Nucleation of superconductivity at a surface in a uniform magnetic field

The linearized Ginzburg–Landau operator H = −∂²/∂x² + (−i∂/∂y − A(x))² acts in the continuum half-plane, with ∂ψ/∂x = ½ψ at x = 0. The field B = A′ is 1 for x > 0, and A(0) = 0. Enclose E, the bottom of the spectrum.

Bounds are rounded outwards (lower ones down, upper ones up), and the least values of G and the parabolas' minima are rounded down. Gaps come from the printed numbers.

Here A = x. For ψ = e^(iky)f(x), the potential for f is (A − k)², with lowest level E(k).

From above, take f = 3 + 2x − x² on 0 < x < 3, and 0 elsewhere.
x | ∫f² | ∫f′² | ∫Af² | ∫A²f²
0 to 3 | 153/5 | 12 | 351/10 | 1863/35
The best k is ⟨A⟩ ≈ 1.147059, with energy 0.39216 + 1.73950 − 1.31574 + 0.14706 (the last from the boundary), so E ≤ 0.963.

At k = 1.1, for any continuous F, expanding ∫(f′ + Ff)² ≥ 0 bounds E(k) by the least of G = F′ − F² + (A − 1.1)².
x | F | G | least
0 to 0.25 | −0.5 + 0.28x | 1.24 − 1.92x + 0.9216x² | 0.817
0.25 to 0.5 | −0.56 + 0.52x | 1.4164 − 1.6176x + 0.7296x² | 0.790
0.5 to 0.75 | −0.64 + 0.68x | 1.4804 − 1.3296x + 0.5376x² | 0.785
0.75 to 1 | −0.73 + 0.8x | 1.4771 − 1.032x + 0.36x² | 0.805
1 to 1.25 | −0.77 + 0.84x | 1.4571 − 0.9064x + 0.2944x² | 0.784
1.25 to 1.5 | −0.82 + 0.88x | 1.4176 − 0.7568x + 0.2256x² | 0.790
1.5 to 1.75 | −0.82 + 0.88x | 1.4176 − 0.7568x + 0.2256x² | 0.782
1.75 to 2 | −0.82 + 0.88x | 1.4176 − 0.7568x + 0.2256x² | 0.784
2 to 2.25 | −0.82 + 0.88x | 1.4176 − 0.7568x + 0.2256x² | 0.806
2.25 to 2.5 | −0.64 + 0.8x | 1.6004 − 1.176x + 0.36x² | 0.776
above 2.5 | −1.14 + x | 0.9104 + 0.08x | 1.110
The boundary term has the right sign, as F(0) = −0.5 ≥ −0.5, so E(1.1) ≥ 0.776, against an uncertified estimate of 0.857.

Outside −2.5 ≤ k ≤ 2.5, |A − k| ≥ 2.5 at x = 0. Any zero of A − k then has 2.5 magnetic lengths of uniform field on each side. Cut out with Neumann ends, that oscillator starts above 0.98|B|, and the potential is higher everywhere else, so E(k) ≥ 0.98. In between, E(k) − k² is a minimum of functions linear in k, so it's concave and lies above its chords. Fine step potentials bound E(k) at each node:
k | E(k) ≥ | parabola below E back to the last node (rounded) | its minimum
−2.5 | 10.250 | – | –
0.3 | 1.142 | k² − 1.0529k + 1.3679 | 1.142 at 0.3
0.9 | 0.864 | k² − 1.6633k + 1.5510 | 0.859 at 0.83
1 | 0.856 | k² − 1.9800k + 1.8360 | 0.855 at 0.99
1.06 | 0.855 | k² − 2.0767k + 1.9327 | 0.854 at 1.038
1.12 | 0.857 | k² − 2.1467k + 2.0069 | 0.854 at 1.073
1.3 | 0.873 | k² − 2.3311k + 2.2134 | 0.854 at 1.17
1.7 | 0.936 | k² − 2.8425k + 2.8783 | 0.858 at 1.42
2.1 | 0.980 | k² − 3.6900k + 4.3190 | 0.914 at 1.85
2.5 | 0.996 | k² − 4.5600k + 6.1460 | 0.947 at 2.28
The weakest stretch, 1 to 1.06, gives E ≥ 0.854.

Finite elements at k = 1.052 give E ≤ 0.85602. Adding nodes where the bound is weakest, with each E(k) bounded to five places:
nodes | weakest k | lower | gap/max abs(B) | seconds
2 | 0.93 | −1.5 | 2.4 | 0.4
4 | 0.59 | 0.69 | 0.17 | 0.7
7 | 0.85 | 0.835 | 0.021 | 1
11 | 1.16 | 0.85555 | 4.7e-4 | 2
13 | 1.05 | 0.85587 | 1.5e-4 | 2
With 13 nodes, the parabolas stay above the unrounded upper bound outside [1, 1.08], so any minimizing k lies there.

At k = 1.052, ⟨x⟩ ≈ 1.05, ⟨(A − k)²⟩ ≈ 0.386 and E″ ≈ 0.71 (uncertified). The band dips at least 0.143 below the bulk Landau level 1. The commutator bound H ≥ B ≥ 1 is false here, as it omits a boundary term.